Consistent marginals for the spin-1 XXZ J₁–J₂ chain

Each site n ∈ ℤ has a spin Sₙ of length 1 (ħ = 1), and

H = Σₙ [SˣₙSˣₙ₊₁ + SʸₙSʸₙ₊₁ + 2 SᶻₙSᶻₙ₊₁ + 0.25 (SˣₙSˣₙ₊₂ + SʸₙSʸₙ₊₂) + 0.5 SᶻₙSᶻₙ₊₂].

Bound the ground-state energy per site, e, by requiring a cluster's density matrix to look translation invariant.

Gaps and percentages come from the printed, rounded numbers, unless stated otherwise.

On S₁S₂S₃, sharing each term equally among its copies gives

K = (1/2) (Sˣ₁Sˣ₂ + Sʸ₁Sʸ₂ + Sˣ₂Sˣ₃ + Sʸ₂Sʸ₃ + Sᶻ₁Sᶻ₃) + Sᶻ₁Sᶻ₂ + Sᶻ₂Sᶻ₃ + (1/4) (Sˣ₁Sˣ₃ + Sʸ₁Sʸ₃),

whose translates add up to H. The sectors of K begin at −1.675 for total Sᶻ = 0 (7 states), −1.8001 for ±1 (6), 0.075 for ±2 (3) and 2.5 for ±3 (1). The lowest is a root of 64λ⁴ + 112λ³ − 72λ² − 142λ − 41. So e ≥ −1.8001 (bounds are verified and rounded outwards). Averaged over translations, the true state has the same reduced density matrix (marginal) on S₁S₂ and S₂S₃, and minimizing ⟨K⟩ under that condition raises the bound to −1.7772. To see what matters, each row below requires one more operator to have the same mean on all its copies in the cluster. Each was picked for its gain and simplicity, from up to 13 tried at that step.

operator | copies' means in the previous optimal density matrix | e ≥ | part of the full gain so far
(Sᶻₙ)² | 0.909, 0.852, 0.909 | −1.7772 | 100%

The multipliers of these conditions add terms that cancel between translates. Rounded, they give the certificate

K′ = 0.5 (Sˣ₁Sˣ₂ + Sʸ₁Sʸ₂) + 0.5 (Sˣ₂Sˣ₃ + Sʸ₂Sʸ₃) + Sᶻ₁Sᶻ₂ + Sᶻ₂Sᶻ₃ + 0.25 (Sˣ₁Sˣ₃ + Sʸ₁Sʸ₃) + 0.5 Sᶻ₁Sᶻ₃ + 0.24 (Sᶻ₁)² − 0.48 (Sᶻ₂)² + 0.24 (Sᶻ₃)².

On |1, 1, −1⟩, |1, 0, 0⟩, |1, −1, 1⟩, |0, 1, 0⟩, |0, 0, 1⟩, |−1, 1, 1⟩ the matrix is [[−0.5, 0.5, 0, 0.25, 0, 0], [0.5, 0.24, 0.5, 0.5, 0.25, 0], [0, 0.5, −1.5, 0, 0.5, 0], [0.25, 0.5, 0, −0.48, 0.5, 0.25], [0, 0.25, 0.5, 0.5, 0.24, 0.5], [0, 0, 0, 0.25, 0.5, −0.5]]. The sectors of K′ begin at −1.775 for total Sᶻ = 0, −1.7775 for ±1, 0.288 for ±2 and 2.5 for ±3. So e ≥ −1.7775. The last row's −1.7772 uses the multipliers before rounding, in a separate certificate.

On S₁…S₄, equal shares give −1.876, and equal marginals on S₁S₂S₃ and S₂S₃S₄ give −1.768.

operator | copies' means in the previous optimal density matrix | e ≥ | part of the full gain so far | lost if only this row is dropped (from unrounded values)
SᶻₙSᶻₙ₊₁ | −0.81, −0.46, −0.81 | −1.7771 | 92% | 16%
SˣₙSˣₙ₊₁ + SʸₙSʸₙ₊₁ | −0.64, −0.48, −0.64 | −1.771 | 97% | 3%
(Sₙ·Sₙ₊₁)² | 2.310, 2.360, 2.310 | −1.770 | 98% | 1%

Rounded, the multipliers of these conditions give

K″ = 0.24 (Sˣ₁Sˣ₂ + Sʸ₁Sʸ₂) + 0.52 (Sˣ₂Sˣ₃ + Sʸ₂Sʸ₃) + 0.24 (Sˣ₃Sˣ₄ + Sʸ₃Sʸ₄) + 0.36 Sᶻ₁Sᶻ₂ + 1.28 Sᶻ₂Sᶻ₃ + 0.36 Sᶻ₃Sᶻ₄ + 0.125 (Sˣ₁Sˣ₃ + Sʸ₁Sʸ₃) + 0.125 (Sˣ₂Sˣ₄ + Sʸ₂Sʸ₄) + 0.25 Sᶻ₁Sᶻ₃ + 0.25 Sᶻ₂Sᶻ₄ − 0.02 (S₁·S₂)² + 0.04 (S₂·S₃)² − 0.02 (S₃·S₄)².

The lowest sectors of K″ begin at −1.771 for total Sᶻ = 0, −1.719 for ±1 and −1.535 for ±2. So e ≥ −1.771. The last row's −1.770 uses the multipliers before rounding, and the full −1.768 uses all the conditions, in separate certificates.

Matrix-product states of bond dimension χ give e ≤ −1.732 (χ = 2), −1.740 (χ = 4) and −1.741 (χ = 8 to 32). The best product state found has −1.500, so the correlation energy is about 0.241. The table's three lower bounds impose no condition, equal means for the terms of H, and equal marginals. The gap from the third to −1.741 is given relative to the correlation energy.

cluster | states | no condition | terms of H | marginals | gap | time
S₁S₂S₃ | 27 | −1.8001 | −1.8001 | −1.7772 | 15% | 0.08 s
S₁…S₄ | 81 | −1.876 | −1.771 | −1.768 | 11% | 0.07 s
S₁…S₅ | 243 | −1.800 | −1.760 | −1.757 | 6.6% | 0.3 s

Hence −1.757 ≤ e ≤ −1.741. The lower bound comes from the marginals on S₁…S₅, by a separate certificate that is not printed. On S₁…S₅, operators outside H close 16% of the gap left at −1.760.

uncertified mean | optimum on 3 spins | on 5 | trial state
SˣₙSˣₙ₊₁ + SʸₙSʸₙ₊₁ | −0.572 | −0.571 | −0.527
SᶻₙSᶻₙ₊₁ | −0.791 | −0.785 | −0.800
SˣₙSˣₙ₊₂ + SʸₙSʸₙ₊₂ | 0.063 | 0.144 | 0.125
SᶻₙSᶻₙ₊₂ | 0.723 | 0.696 | 0.711
(Sᶻₙ)² | 0.871 | 0.865 | 0.876

The optimum has entropy 1.38 bits on S₁S₂S₃ but 1.66 on S₁S₂, a drop that no translation-invariant state can have. On S₁…S₅ the drop is 0.59 bits.

With coefficient g on O = SᶻₙSᶻₙ₊₂, equal marginals within S₁…S₅ and freshly optimized trial states with χ ≤ 16 give:

g | e ≥ | e ≤ | product state | gap | ⟨O⟩ at the optimum | in the trial state
0.25 | −1.9487 | −1.9398 | −1.7500 | 4.7% | 0.823 | 0.845
0.5 | −1.757 | −1.741 | −1.500 | 6.6% | 0.696 | 0.711
0.75 | −1.643 | −1.626 | −1.250 | 4.5% | 0.148 | 0.272
1 | −1.609 | −1.583 | −1.130 | 5.7% | 0.079 | 0.090
1.5 | −1.652 | −1.627 | −1.500 | 20% | −0.212 | −0.863